One electron in H₅⁴⁺, with neighbouring nuclei 0.5 bohr apart

Nuclei of charges 1, 1, 1, 1 and 1 are fixed with the last four 0.5 bohr from the first, along ±x and ±y. In atomic units and in the continuum, an electron has h = −∇²/2 − Σ Zₖ/rₖ. Bound its lowest level E.

Final and intermediate bounds are rounded outwards (lower ones down, upper ones up), with their coefficients and those of P rounded in the safe direction. Gaps come from the printed bounds.

1. The united atom. With kinetic shares 1/5, 1/5, 1/5, 1/5, 1/5, h is an average of atoms of charge 5, so E ≥ −5²/2 = −12.5.

2. One function on each nucleus. With K = (κ² − ∇²)/2, each 1/rₖ is K/κ on e^(−κrₖ) and at most K/(2κ) on its K-orthogonal complement (Coulomb Sturmians). In K's inner product their normalized overlap is S = (1 + κd)e^(−κd) at distance d. So h's nth level is at least −κ²/2 if Σ Zₖ + λₙ ≤ 2κ, where λₙ is the nth largest eigenvalue of SₖₗZₗ.
At κ = 3.66, S is at most 0.4540 (d = 0.5), 0.2698 (d = 0.5√2) and 0.1200 (d = 1), and λ₁ is at most the largest row sum with the weights 1, 0.71, 0.71, 0.71, 0.71:
nucleus 1: 1 + 2.84·0.4540 ≤ 2.290
nuclei 2, 3, 4 and 5: 1 + (0.4540 + 1.42·0.2698 + 0.71·0.1200)/0.71 ≤ 2.300
As 5 + 2.300 ≤ 2·3.66, E ≥ −3.66²/2 ≥ −6.698.

3. Sharing between pairs of nuclei. Take a charge 1/4 from each end of 1–2, 1–3, 1–4, 1–5 and a charge 3/4 from each end of 2–3, 4–5, and share the kinetic energy in proportion to charge. That makes h an average of diatomics h′ with charges 5/2 and 5/2. Let R be a diatomic's length, and r₁ and r₂ the distances to its ends. Put ξ = (r₁ + r₂)/R, η = (r₂ − r₁)/R, x = η² and ψ = (ξ + c)^σ·e^(−pξ)P(x), with σ = 5R/(2p) − 1. Then h′ψ/ψ + 2p²/R² = (GP/P − f)/(2r₁r₂), where y = 1/(ξ + c),
f = σ[2pc + σ + 1 − 2(p(c² − 1) + cσ)y + (σ − 1)(c² − 1)y²] and GP = (1 − x)(p²P − 2P′ − 4xP″) + 4xP′.
By Barta's inequality, P > 0 and GP ≥ P·max f prove that h′ is at least −2p²/R². P comes from the power series, and a polynomial is nonnegative on [0, 1] if its coefficients' running sums are.
R = 0.5, p = 1.03: σ = 2.5/2.06 − 1 ≈ 0.21359, and c = 0.9 gives f ≤ 0.656 + 0.002y + 0.032y² ≤ 0.666 for 0 < y ≤ 1/1.9. P = 1 + 0.19x + 0.01x² has GP − 0.666P = 0.0149 + 0.034131x + 0.002378x² − 0.010609x³, with running sums 0.0149, 0.049031, 0.051409, 0.0408. So h′ ≥ −2·1.03²/0.5² ≥ −8.488.
R = 1, p = 1.77: σ = 5/3.54 − 1 ≈ 0.41243, and c = 0.9 gives f ≤ 1.897 − 0.028y + 0.047y² ≤ 1.897 for 0 < y ≤ 1/1.9. P = 1 + 0.617x + 0.111x² has GP − 1.897P = 0.0019 − 0.0003497x + 0.4241856x² − 0.3477519x³, with running sums 0.0019, 0.0015503, 0.4257359, 0.077984. So h′ ≥ −2·1.77²/1² ≥ −6.266.
Hence E ≥ −0.4·8.488 − 0.6·6.266 ≥ −7.155.

4. A trial state. Put (1 + s)e^(−s) at nucleus 1, with s = 3.6r. Its kinetic energy is (3/14)·3.6², and its potential is 3.6·v(s), with v = 1/s − (1/s + 19/14 + 5s/7 + s²/7)e^(−2s).
Charge 1 at the centre: v = 9/14.
Charge 4 at distance 0.5: s = 1.8 and v ≥ 0.45551.
So E ≤ (3/14)·3.6² − 3.6·(9/14 + 4·0.45551) ≤ −6.096.

Result: −6.698 ≤ E ≤ −6.096. Relative to the trial state's total binding, 6.096, the gaps are 105% (united atom), 9.9% (Sturmians) and 17.4% (pairs of nuclei). A Gaussian basis gives −6.193 (uncertified), 0.505 above the lower bound and 0.097 below the upper. The nuclei repel by 4/0.5 + 4/(0.5√2) + 2 ≥ 15.656, so the total is at least 8.958, above the −1/2 of separated nuclei.

Second case. Nuclei of charges 1, 1, 1, 1 and 1 are fixed with the last four 0.8 bohr from the first, along ±x and ±y.

1. The united atom. As in the last case.

2. One function on each nucleus.
At κ = 3.33, S is at most 0.2553 (d = 0.8), 0.1102 (d = 0.8√2) and 0.0308 (d = 1.6), and λ₁ is at most the largest row sum with the weights 1, 0.64, 0.64, 0.64, 0.64:
nucleus 1: 1 + 2.56·0.2553 ≤ 1.654
nuclei 2, 3, 4 and 5: 1 + (0.2553 + 1.28·0.1102 + 0.64·0.0308)/0.64 ≤ 1.651
As 5 + 1.654 ≤ 2·3.33, E ≥ −3.33²/2 ≥ −5.545.

3. Sharing between pairs of nuclei. Take a charge 1/4 from each end of 1–2, 1–3, 1–4, 1–5 and a charge 3/4 from each end of 2–3, 4–5, and share the kinetic energy in proportion to charge. That makes h an average of diatomics h′ with charges 5/2 and 5/2.
R = 0.8, p = 1.49: σ = 4/2.98 − 1 ≈ 0.34228, and c = 0.9 gives f ≤ 1.378 − 0.017y + 0.043y² ≤ 1.381 for 0 < y ≤ 1/1.9. P = 1 + 0.41x + 0.05x² has GP − 1.381P = 0.0191 − 0.016069x + 0.131714x² − 0.111005x³, with running sums 0.0191, 0.003031, 0.134745, 0.02374. So h′ ≥ −2·1.49²/0.8² ≥ −6.938.
R = 1.6, p = 2.53: σ = 8/5.06 − 1 ≈ 0.58103, and c = 0.896 gives f ≤ 3.553 − 0.025y + 0.049y² ≤ 3.554 for 0 < y ≤ 1/1.896. P = 1 + 1.42x + 0.51x² + 0.08x³ has GP − 3.554P = 0.0069 + 0.041698x + 0.162641x² + 0.323293x³ − 0.512072x⁴, with running sums 0.0069, 0.048598, 0.211239, 0.534532, 0.02246. So h′ ≥ −2·2.53²/1.6² ≥ −5.001.
Hence E ≥ −0.4·6.938 − 0.6·5.001 ≥ −5.776.

4. A trial state. Put (1 + s)e^(−s) at nucleus 1, with s = 2.8r. Its kinetic energy is (3/14)·2.8², and its potential is 2.8·v(s), with v = 1/s − (1/s + 19/14 + 5s/7 + s²/7)e^(−2s).
Charge 1 at the centre: v = 9/14.
Charge 4 at distance 0.8: s = 2.24 and v ≥ 0.39973.
So E ≤ (3/14)·2.8² − 2.8·(9/14 + 4·0.39973) ≤ −4.596.

Result: −5.545 ≤ E ≤ −4.596. Relative to the trial state's total binding, 4.596, the gaps are 172% (united atom), 20.6% (Sturmians) and 25.7% (pairs of nuclei). A Gaussian basis gives −4.695 (uncertified). The nuclei repel by 4/0.8 + 4/(0.8√2) + 2/1.6 ≥ 9.785, so the total is at least 4.24, above the −1/2 of separated nuclei.

Third case. Nuclei of charges 1, 1, 1, 1 and 1 are fixed with the last four 1.2 bohr from the first, along ±x and ±y.

1. The united atom. As in the last case.

2. One function on each nucleus.
At κ = 3.13, S is at most 0.1112 (d = 1.2), 0.0312 (d = 1.2√2) and 0.0047 (d = 2.4), and λ₁ is at most the largest row sum with the weights 1, 0.58, 0.58, 0.58, 0.58:
nucleus 1: 1 + 2.32·0.1112 ≤ 1.258
nuclei 2, 3, 4 and 5: 1 + (0.1112 + 1.16·0.0312 + 0.58·0.0047)/0.58 ≤ 1.259
As 5 + 1.259 ≤ 2·3.13, E ≥ −3.13²/2 ≥ −4.899.

3. Sharing between pairs of nuclei. Take a charge 1/4 from each end of 1–2, 1–3, 1–4, 1–5 and a charge 3/4 from each end of 2–3, 4–5, and share the kinetic energy in proportion to charge. That makes h an average of diatomics h′ with charges 5/2 and 5/2.
R = 1.2, p = 2.04: σ = 6/4.08 − 1 ≈ 0.47059, and c = 0.9 gives f ≤ 2.421 − 0.033y + 0.048y² ≤ 2.421 for 0 < y ≤ 1/1.9. P = 1 + 0.87x + 0.21x² has GP − 2.421P = 0.0006 + 0.052722x + 0.944934x² − 0.873936x³, with running sums 0.0006, 0.053322, 0.998256, 0.12432. So h′ ≥ −2·2.04²/1.2² ≥ −5.78.
R = 2.4, p = 3.5: σ = 12/7 − 1 ≈ 0.71429, and c = 0.9 gives f ≤ 5.725 + 0.032y + 0.039y² ≤ 5.753 for 0 < y ≤ 1/1.9. P = 1 + 3.248x + 2.361x² + 0.759x³ + 0.141x⁴ has GP − 5.753P = 0.001 + 0.008256x + 0.001417x² − 0.009027x³ + 1.770327x⁴ − 1.72725x⁵, with running sums 0.001, 0.009256, 0.010673, 0.001646, 1.771973, 0.044723. So h′ ≥ −2·3.5²/2.4² ≥ −4.254.
Hence E ≥ −0.4·5.78 − 0.6·4.254 ≥ −4.865.

4. A trial state. Put (1 + s)e^(−s) at nucleus 1, with s = 2.2r. Its kinetic energy is (3/14)·2.2², and its potential is 2.2·v(s), with v = 1/s − (1/s + 19/14 + 5s/7 + s²/7)e^(−2s).
Charge 1 at the centre: v = 9/14.
Charge 4 at distance 1.2: s = 2.64 and v ≥ 0.35527.
So E ≤ (3/14)·2.2² − 2.2·(9/14 + 4·0.35527) ≤ −3.503.

Result: −4.865 ≤ E ≤ −3.503. Relative to the trial state's total binding, 3.503, the gaps are 257% (united atom), 39.9% (Sturmians) and 38.9% (pairs of nuclei). A Gaussian basis gives −3.589 (uncertified). The nuclei repel by 4/1.2 + 4/(1.2√2) + 2/2.4 ≥ 6.523, so the total is at least 1.658, above the −1/2 of separated nuclei.